CO¹³⁺ at a bond length of 1, lowest δ state: bounding the mean square distance from the axis from both sides by a moment bootstrap

An electron moves around two fixed nuclei on the z axis: A, of charge 8, at z = −0.5, and B, of charge 6, at z = 0.5. Its distances are a from A and b from B. E is the lowest level with angular momentum 2 about the z axis. In atomic units, without the constant Coulomb energy between A and B,
  H = −∇²/2 + V, with V = −8/a − 6/b.
Take it as known from a trial state that E ≤ −8.30482. The trial state's other means are not bounds, however. The task is to bound the mean square distance from the axis in the exact state, without a basis set.

Use the prolate spheroidal coordinates λ = a + b and μ = a − b, and let p = λ² − μ², so that λ ≥ 1, −1 ≤ μ ≤ 1 and V = 4μ/p − 28λ/p. The lowest state is unique and has no nodes beyond those that its symmetry forces, so it is χ times a function of λ and μ, where χ = (x + iy)². As ∇²χ = 0, ∇²(χf) = χΔf, where Δf = ∇²f + 2∇χ·∇f/χ. Then
  |∇λ|² = 4(λ² − 1)/p, |∇μ|² = 4(1 − μ²)/p, ∇λ·∇μ = 0, Δλ = 24λ/p, Δμ = −24μ/p.
The quantity to bound is the mean of O = −1/4 + λ²/4 + μ²/4 − λ²μ²/4. In the trial state, which comes from a large variational calculation, this mean is about 0.96 (computed).

Let ψ be the lowest state, ⟨X⟩ the mean of X with weight |ψ|², and g = ∇ ln(ψ/χ). For any function f, ⟨f(H − E)⟩ = 0, which after integrating by parts reads
  ⟨f|g|²/2 + f(V − E) − Δf/4⟩ = 0.
For any vector field Y, integrating by parts gives
  ⟨Y·g + div Y/2⟩ = 0,
where div includes the weight |χ|², so that div(h∇v) = ∇h·∇v + hΔv. Here Y and ∇f must stay bounded near the charges, have no jumps, and grow at most like a power, so that no boundary term is left. The bootstrap keeps a few of these identities, forgets that they come from a wave function, and allows any probability distribution of the configuration and of g that satisfies them. The bound is the most extreme mean of any allowed distribution. An identity that this distribution already satisfies can't improve it alone. One that it violates may not either, if other distributions tie with it. To prove a bound, add the identities with multipliers, so that f and Y become sums. Completing the square in g gives
  ⟨f(V − E) − Δf/4 + div Y/2 − |Y|²/(2f)⟩ ≤ 0, provided that f ≥ 0.
As f ≥ 0, this stays true with E raised to −8.30482. Call the function in these brackets U. Then if O + U ≥ C everywhere, ⟨O⟩ ≥ C, and if O − U ≤ C everywhere, ⟨O⟩ ≤ C. “Proved” means that this was verified rigorously for all configurations by Bernstein subdivision. Proved bounds are rounded outwards. Limits are for ε → 0⁺, and a vanishing probability can still add to a mean that is large there. The distributions are rounded, so they meet even the kept identities only to within about 3% of their terms.

Each round scans a list of 26 simple identities for single additions, taking each f with its matching Y. It also looks for groups, by adding all the identities up to some degree and, if they gain, dropping the least useful in turn. It sets aside additions that gain too little, are numerically doubtful, or would bring more than 6 new identities or 14 in all. Of the rest it keeps the one with the largest estimate of ln(old gap/new gap)/(n + 1), even if another has a better bound. Here n is the number of identities added, and the gap is to the trial state's mean of O. Any other additions shown are picked afterwards, and only if their bounds are worse and don't nearly tie. The tests on the distributions also come afterwards, and play no part in the choice.

First the lower bound. Start with (1) and (2):
  (1) f = 1: ⟨|g|²⟩/2 + 4⟨μ/p⟩ − 28⟨λ/p⟩ − E = 0.
  (2) Y = ∇λ: ⟨∇λ·g⟩ + 12⟨λ/p⟩ = 0.
These alone give nothing beyond the range of O itself (computed).

Round 1. Some of the candidate identities:
  (3) Y = μ∇λ: ⟨μ∇λ·g⟩ + 12⟨λμ/p⟩ = 0.
  (4) f = μ²: ⟨μ²|g|²⟩/2 − 2⟨1/p⟩ + 14⟨μ²/p⟩ − 28⟨λμ²/p⟩ + 4⟨μ³/p⟩ − E⟨μ²⟩ = 0.
  (5) Y = μ²∇λ: ⟨μ²∇λ·g⟩ + 12⟨λμ²/p⟩ = 0.
  (6) Y = ∇μ: ⟨∇μ·g⟩ − 12⟨μ/p⟩ = 0.
  (7) Y = λμ∇μ: ⟨λμ∇μ·g⟩ + 2⟨λ/p⟩ − 14⟨λμ²/p⟩ = 0.
  (8) f = λ: ⟨λ|g|²⟩/2 − 6⟨λ/p⟩ − 28⟨λ²/p⟩ + 4⟨λμ/p⟩ − E⟨λ⟩ = 0.
  (9) Y = λ∇λ: ⟨λ∇λ·g⟩ + 14⟨λ²/p⟩ − 2⟨1/p⟩ = 0.
Adding identities to those kept so far would give (computed):
  (3): no gain (meaning under about 1% of what is left to gain)
  (4) and (5): ⟨O⟩ ≥ 0.02
  (6): no gain
  (7): ⟨O⟩ ≥ 0.18
  (8) and (9): no gain
Keep (7). With f = 0.5 and Y = ∇λ − 0.4λμ∇μ, ⟨O⟩ ≥ 0.15 is proved.
The allowed distribution with the smallest ⟨O⟩ is about this one (computed), which no wave function has:
  probability 0.68 at λ = 1.51, μ = −0.44 (0.54 from A), with g = −2∇λ − 0.53∇μ
  probability 0.32 at λ = 2000, μ = 1 (on the axis, 1000 from B), with g = −2∇λ + 1600∇μ

Round 2. Some of the candidate identities, tested on this distribution with E = −8.30482:
  (10) Y = μ∇μ: ⟨μ∇μ·g⟩ + 2⟨1/p⟩ − 14⟨μ²/p⟩ = 0.
    Here the left side is 0.245 + 0.652 − 0.883 ≈ 0.014.
  (8) as above.
    Here the left side is 5130 − 3 − 30 − 0.9 + 5320 ≈ 10420.
  (9) as above.
    Here the left side is −5130 + 10 − 0.7 ≈ −5120.
  (6) as above.
    Here the left side is −0.56 + 1.72 ≈ 1.16.
  (11) Y = μ²∇μ: ⟨μ²∇μ·g⟩ + 4⟨μ/p⟩ − 16⟨μ³/p⟩ = 0.
    Here the left side is −0.108 − 0.574 + 0.444 ≈ −0.238.
Adding identities to those kept so far would give (computed):
  (10): no gain
  (8) and (9): ⟨O⟩ ≥ 0.36
  (6): ⟨O⟩ ≥ 0.48
  (11): ⟨O⟩ ≥ 0.19
Keep (6). With f = 1.01 and Y = 2∇λ + (0.4 − 0.42λμ)∇μ, ⟨O⟩ ≥ 0.46 is proved.
The allowed distribution with the smallest ⟨O⟩ is about this one (computed), which no wave function has:
  probability 0.86 at λ = 1.89, μ = −0.36 (0.77 from A), with g = −1.98∇λ − 0.679∇μ
  probability 0.14 at λ = 901, μ = 1 (on the axis, 450 from B), with g = −2∇λ + 374∇μ
  probability 0.082ε at λ = 1 + ε, μ = 1 (at B), with g = −1.98∇λ + 0.02∇μ

Round 3. Some of the candidate identities, tested on this distribution with E = −8.30482:
  (10) as above.
    Here the left side is 0.21 + 0.58 − 1.03 ≈ −0.24.
  (8) as above.
    Here the left side is 1020 − 3 − 30 − 0.5 + 1060 ≈ 2050.
  (12) Y = λ∇μ: ⟨λ∇μ·g⟩ − 12⟨λμ/p⟩ = 0.
    Here the left side is −1.12 + 1.55 ≈ 0.43.
  (4) as above.
    Here the left side is 1.80 − 0.58 + 1.03 − 2.87 + 0.12 + 2.09 ≈ 1.59.
  (11) as above.
    Here the left side is −0.077 − 0.196 − 0.470 ≈ −0.743.
  (3) as above.
    Here the left side is 0.71 − 1.55 ≈ −0.84.
  (13) f = λ²: ⟨λ²|g|²⟩/2 + 2⟨1/p⟩ − 14⟨λ²/p⟩ − 28⟨λ³/p⟩ + 4⟨λ²μ/p⟩ − E⟨λ²⟩ = 0.
    Here the left side is 909000 + 0.6 − 20 − 4000 − 0.6 + 944000 ≈ 1849000.
Adding identities to those kept so far would give (computed):
  (10): ⟨O⟩ ≥ 0.49
  (3): no gain
  (4), (8), (10), (11), (12) and (13): ⟨O⟩ ≥ 0.84
  (12): ⟨O⟩ ≥ 0.49
Keep (4), (8), (10), (11), (12) and (13). Leaving one of them out would give, for example (computed):
  (4), (8), (10), (11) and (12) alone: ⟨O⟩ ≥ 0.57
  (4), (8), (10), (12) and (13) alone: ⟨O⟩ ≥ 0.79
With f = 6.421 − 0.53λ + 0.06λ² + 0.4μ² and Y = 10.64∇λ + (2.43 − 0.1λ − 4.3μ + 0.49λμ − 0.25μ²)∇μ, ⟨O⟩ ≥ 0.837 is proved.
The allowed distribution with the smallest ⟨O⟩ is about this one (computed), which no wave function has:
  probability 0.493 at λ = 2.57, μ = 0.04 (1.3 from B), with g = −1.95∇λ − 0.38∇μ
  probability 0.34 at λ = 1.64, μ = −0.33 (0.66 from A), with g = −1.85∇λ − 0.589∇μ
  probability 0.08 at λ = 1.63, μ = 0.63 (0.50 from B), with g = −1.81∇λ + 0.0065∇μ
  probability 0.073 at λ = 3.85, μ = −1 (on the axis, 1.4 from A), with g = −1.88∇λ − 0.742∇μ
  probability 0.014 at λ = 1.6, μ = −1 (on the axis, 0.30 from A), with g = −1.74∇λ − 0.904∇μ

Round 4. Some of the candidate identities, tested on this distribution with E = −8.30482:
  (3) as above.
    Here the left side is 0.792 − 0.744 ≈ 0.048.
  (9) as above.
    Here the left side is −14.1 + 14.6 − 0.5 ≈ 0.0.
  (14) Y = λ²∇λ: ⟨λ²∇λ·g⟩ + 16⟨λ³/p⟩ − 4⟨λ/p⟩ = 0.
    Here the left side is −35.5 + 37.4 − 2.0 ≈ −0.1.
  (15) Y = λμ²∇λ: ⟨λμ²∇λ·g⟩ + 14⟨λ²μ²/p⟩ − 2⟨μ²/p⟩ = 0.
    Here the left side is −2.85 + 2.49 − 0.09 ≈ −0.45.
Adding identities to those kept so far would give (computed):
  (3): ⟨O⟩ ≥ 0.844
  (9): no gain
  (14): ⟨O⟩ ≥ 0.847
  (15): ⟨O⟩ ≥ 0.885
Keep (15). With f = 3.648 − 0.33λ + 0.03λ² + 0.08μ² and Y = (5.98 − 0.16λμ²)∇λ + (1.41 − 0.085λ − 2.4μ + 0.147λμ − 0.24μ²)∇μ, ⟨O⟩ ≥ 0.882 is proved.

Now the upper bound. Start with (1) and (2).
No bound is found with these alone, so the search first adds (13) and (14).
With f = 0.074λ² − 0.074 and Y = (0.04 + 0.1λ²)∇λ, ⟨O⟩ ≤ 1.5 is proved.

Round 1. Some of the candidate identities:
  (16) f = μ: ⟨μ|g|²⟩/2 + 6⟨μ/p⟩ − 28⟨λμ/p⟩ + 4⟨μ²/p⟩ − E⟨μ⟩ = 0.
Adding identities to those kept so far would give (computed):
  (6): ⟨O⟩ ≤ 1.42
  (3) and (16): ⟨O⟩ ≤ 1.46
  (10): ⟨O⟩ ≤ 1.16
Keep (10). With f = 0.1146λ² − 0.082 and Y = (0.2λ² − 0.08)∇λ − 0.2μ∇μ, ⟨O⟩ ≤ 1.161 is proved.
The allowed distribution with the largest ⟨O⟩ is about this one (computed), which no wave function has:
  probability 0.595 at λ = 1.87, μ = −0.49 (0.69 from A), with g = −1.94∇λ − 0.31∇μ
  probability 0.38 at λ = 3.2, μ = −0.1 (1.6 from A), with g = −1.8∇λ − 0.018∇μ
  probability 0.025 at λ = 1, μ = −0.5 (between A and B, 0.25 from A), with g = −3.68∇λ − 3.07∇μ

Round 2. Some of the candidate identities, tested on this distribution with E = −8.30482:
  (9) as above.
    Here the left side is −14.5 + 14.7 − 0.5 ≈ −0.3.
  (17) Y = λ²∇μ: ⟨λ²∇μ·g⟩ − 12⟨λ²μ/p⟩ = 0.
    Here the left side is −0.94 + 4.41 ≈ 3.47.
  (8) as above.
    Here the left side is 14.1 − 3.0 − 29.5 − 0.8 + 19.5 ≈ 0.3.
Adding identities to those kept so far would give (computed):
  (9): no gain
  (17): ⟨O⟩ ≤ 1.077
  (8) and (9): ⟨O⟩ ≤ 1.104
Keep (17). With f = 0.1241λ² − 0.081 and Y = (0.22λ² − 0.08)∇λ + (0.031λ² − 0.14μ)∇μ, ⟨O⟩ ≤ 1.079 is proved.
The allowed distribution with the largest ⟨O⟩ is about this one (computed), which no wave function has:
  probability 0.87 at λ = 2.25, μ = −0.09 (1.1 from A), with g = −1.89∇λ − 0.31∇μ
  probability 0.069 at λ = 1.59, μ = −0.42 (0.59 from A), with g = −2.05∇λ − 0.59∇μ
  probability 0.026 at λ = 1.7, μ = −1 (on the axis, 0.35 from A), with g = −2∇λ − 0.827∇μ
  probability 0.023 at λ = 1.5, μ = 1 (on the axis, 0.25 from B), with g = −2.09∇λ + 0.35∇μ
  probability 0.012 at λ = 1, μ = −0.4 (between A and B, 0.30 from A), with g = −3.25∇λ − 2.02∇μ
  probability 0.72ε² at λ = 1/ε + 1, μ = 0 (far away, in the midplane), with g = −1.77∇λ − 0.25∇μ

Round 3. Some of the candidate identities, tested on this distribution with E = −8.30482:
  (3) as above.
    Here the left side is 0.646 − 0.671 ≈ −0.025.
  (9) as above.
    Here the left side is −13.1 + 14.6 − 0.5 ≈ 1.0.
  (15) as above.
    Here the left side is −0.84 + 1.45 − 0.08 ≈ 0.53.
  (6) as above.
    Here the left side is −0.366 + 0.347 ≈ −0.019.
Adding identities to those kept so far would give (computed):
  (3): no gain
  (9): ⟨O⟩ ≤ 1.070
  (15): ⟨O⟩ ≤ 1.042
  (6): no gain
Keep (15). With f = 0.1144λ² − 0.055 and Y = (−0.06 + 0.2λ² + 0.1λμ²)∇λ + (0.033λ² − 0.07μ)∇μ, ⟨O⟩ ≤ 1.045 is proved.
The allowed distribution with the largest ⟨O⟩ is about this one (computed), which no wave function has:
  probability 0.856 at λ = 2.11, μ = −0.04 (1.0 from A), with g = −1.83∇λ − 0.33∇μ
  probability 0.074 at λ = 1.98, μ = −1 (on the axis, 0.49 from A), with g = −2.34∇λ − 0.51∇μ
  probability 0.031 at λ = 1.4, μ = 0 (in the midplane), with g = −1.96∇λ − 0.38∇μ
  probability 0.023 at λ = 1.8, μ = 1 (on the axis, 0.40 from B), with g = −2.43∇λ − 0.12∇μ
  probability 0.012 at λ = 10, μ = 0 (in the midplane), with g = −1.75∇λ − 0.29∇μ
  probability 0.004 at λ = 1.9, μ = 0 (in the midplane), with g = −1.85∇λ − 0.33∇μ

Round 4. Some of the candidate identities, tested on this distribution with E = −8.30482:
  (7) as above.
    Here the left side is 0.021 + 1.000 − 0.970 ≈ 0.051.
  (3) as above.
    Here the left side is 0.663 − 0.575 ≈ 0.088.
  (6) as above.
    Here the left side is −0.279 + 0.273 ≈ −0.006.
  (18) Y = μ³∇μ: ⟨μ³∇μ·g⟩ + 6⟨μ²/p⟩ − 18⟨μ⁴/p⟩ = 0.
    Here the left side is 0.00002 + 0.215 − 0.641 ≈ −0.426.
  (9) as above.
    Here the left side is −13.1 + 14.5 − 0.5 ≈ 0.9.
Adding identities to those kept so far would give (computed):
  (7): ⟨O⟩ ≤ 1.041
  (3): no gain
  (6): no gain
  (18): ⟨O⟩ ≤ 1.009
  (9): ⟨O⟩ ≤ 1.034
Keep (18). With f = 0.1134λ² − 0.015 and Y = (0.005 + 0.198λ² + 0.146λμ²)∇λ + (0.037λ² − 0.14μ³)∇μ, ⟨O⟩ ≤ 1.011 is proved.

Together, 0.882 ≤ ⟨O⟩ ≤ 1.011.